The dipole moment μ_z of furfural from density matrices under an energy cap

Furfural, C₅H₄O₂, has the SMILES O=Cc1ccco1, whose order numbers its heavy atoms. It is held planar, with these (y, z) in Å: O1 (0.30, 2.90), C2 (−0.52, 2.00), C3 (−0.17, 0.59), C4 (1.03, −0.08), C5 (0.72, −1.47), C6 (−0.64, −1.55), O7 (−1.20, −0.32). Hydrogens lie on the outer bisectors, with C–H = 1.09 Å. Ĥ is the Coulomb Hamiltonian of 8 π electrons (42 more are frozen) in 7 orbitals: π₁² π₂² π₃² π₄² of Hartree–Fock (RHF) in cc-pVDZ, and the 3 virtual π combinations closest to the STO-3G space. Its rounded integrals define a finite-basis problem, not the continuum one. Energies are in mEh, with totals counted from E(RHF) = −341.377 Eh. The Fock levels are π₁ −659 (58% on O7), π₂ −530 (55% on O1), π₃ −415 (36% on C5), π₄ −335 (35% on C3), π₅ 156 (25% on C2), π₆ 291 (33% on C5) and π₇ 376 (28% each on C3 and C4). Percentages are uncertified weights of orbitals on atoms and, below, of vectors in excitations i → a of the RHF determinant (only the largest are listed).

ψ is the lowest of 490 ¹A′ states (in Cs), and A is the dipole moment μ_z, Σqz over all charges q, about the centre of nuclear charge (in D). Operators are projected on these states. Enclose ⟨A⟩ in ψ by semidefinite programs over the 665 elements of the one- and two-electron density matrices, given the electron number N, the spin S and an upper bound U on the energy. Bounds are rounded outwards. Widths are taken from the printed bounds; other table entries, intermediate steps and diagnostics use unrounded values.

The one-electron matrix of A has the rounded eigenvalues −12.38, −8.22, −1.33, 1.81, 3.04, 8.6, 8.99, and the frozen electrons add −4.49. Filling the unrounded ones from either end with 4 pairs gives A₋ = −44.8 ≤ A ≤ A₊ = 40.4. Shell by shell, RHF gives −4.492 (frozen electrons) + 2×2.926 (π₁) − 2×9.560 (π₂) + 2×4.631 (π₃) + 2×2.401 (π₄) ≈ −3.70. Every state has ⟨O†O⟩ ≥ 0 for O ~ aa (D), a†a† (Q) and a†a (G), and ⟨O†O + OO†⟩ ≥ 0 for aaa (T1). For O ~ a†a that keep its spin and spatial symmetry, the eigenstate ψ also obeys 21 Brillouin equations ⟨[Ĥ, O]⟩ = 0 (B) and, being the lowest, stability, ⟨[O†, [Ĥ, O]]⟩ ≥ 0 (St). So ⟨A⟩ lies between the extremes of A over all density matrices that pass these tests and have ⟨Ĥ⟩ ≤ U; no gap is needed. With U = −77.34, from full CI, verified dual solutions give these intervals, whose widths are in units of 0.742, the distance from RHF's −3.696 to the uncertified true −2.954:
conditions | largest block | seconds | energy ≥ | ⟨A⟩ | width
D and occupations ≤ 2 | 28 | 0.79 | −2477 | [−44.0, 40.2] | 110
DQ | 28 | 0.95 | −182 | [−9.8, 2.9] | 17
DQG | 49 | 2.6 | −84.5 | [−4.8, −1.5] | 4.4
DQG + B | 49 | 2.5 | −84.5 | [−3.9, −2.4] | 2.0
DQG + T1 | 112 | 8.2 | −78.7 | [−3.7, −2.3] | 1.9
DQG + T1 + B | 112 | 8.6 | −78.7 | [−3.23, −2.73] | 0.67

B removes 55% of the DQG width. It cannot raise the energy bound, since the relaxed set is closed under orbital rotations. T1 takes the distance from that bound to U from 7.16 to 1.36, for which a square-root law predicts a width of 3.3×√(1.36/7.16) ≈ 1.4; it is 1.4. Keeping occupations between 0 and 2, DQG + B gives [−4.5, −2.3] without D, [−5.2, −1.7] without Q and [−8.1, 1.6] without G.

On states of this N and S, with the squares O†O sorted by O's spin, the DQG certificates read, with rounded multipliers, A + 4.8 ⪰ 0.124(U − Ĥ) + squares, whose mean in ψ includes 37% from singlet G, 22% from triplet G and 19% from singlet Q; and −1.5 − A ⪰ 0.105(U − Ĥ) + squares, whose mean in ψ includes 50% from singlet G, 20% from singlet Q and 17% from triplet G. DQG's extreme one-electron density matrices (uncertified) differ most in:
element | of A | at the minimum | in ψ | at the maximum
π₄–π₅ | 4 | −0.122 | 0.057 | 0.181
π₃–π₇ | 1.19 | −0.034 | −0.0001 | 0.032
π₃–π₆ | 1.15 | −0.031 | −0.016 | 0.021
π₂–π₅ | 1.09 | 0.028 | 0.030 | 0.076
The minimum has |⟨[Ĥ, O]⟩| = 130 for the rotation of π₄ into π₅, and a violated doublet T1 condition, led by a(π₄) a(π₄) a(π₇). The maximum has |⟨[Ĥ, O]⟩| = 120 for the rotation of π₄ into π₅, and a violated doublet T1 condition, led by a(π₄) a(π₄) a(π₇).

Looser caps give these intervals, beside the extremes over genuine states under the same cap:
cap U | all ¹A′ states (uncertified) | DQG | DQG + B | DQG + B + St
none | – | [−44.8, 40.4] | [−43.8, 38.1] | [−24.9, 17.9]
0 (RHF) | [−9.2, 1.9] | [−9.8, 2.3] | [−6.9, −0.3] | [−6.9, −0.3]
−72.7 (CISD) | [−4.2, −1.8] | [−5.3, −1.1] | [−4.1, −2.2] | [−4.1, −2.2]
−77.34 (full CI) | [−3.01, −2.89] | [−4.8, −1.5] | [−3.9, −2.4] | [−3.9, −2.4]

Under the RHF and CISD caps, DQG + B gives a narrower interval than perfect knowledge of which density matrices belong to states would. With no cap, B and St leave 50% of DQG's interval, and B alone 96%. The RHF value, −3.696, is first excluded by DQG + T1 + B, and that proves that correlation in this space raises ⟨A⟩ by 0.46 to 0.97 D. ⟨A⟩ is negative, as DQG is the first to prove.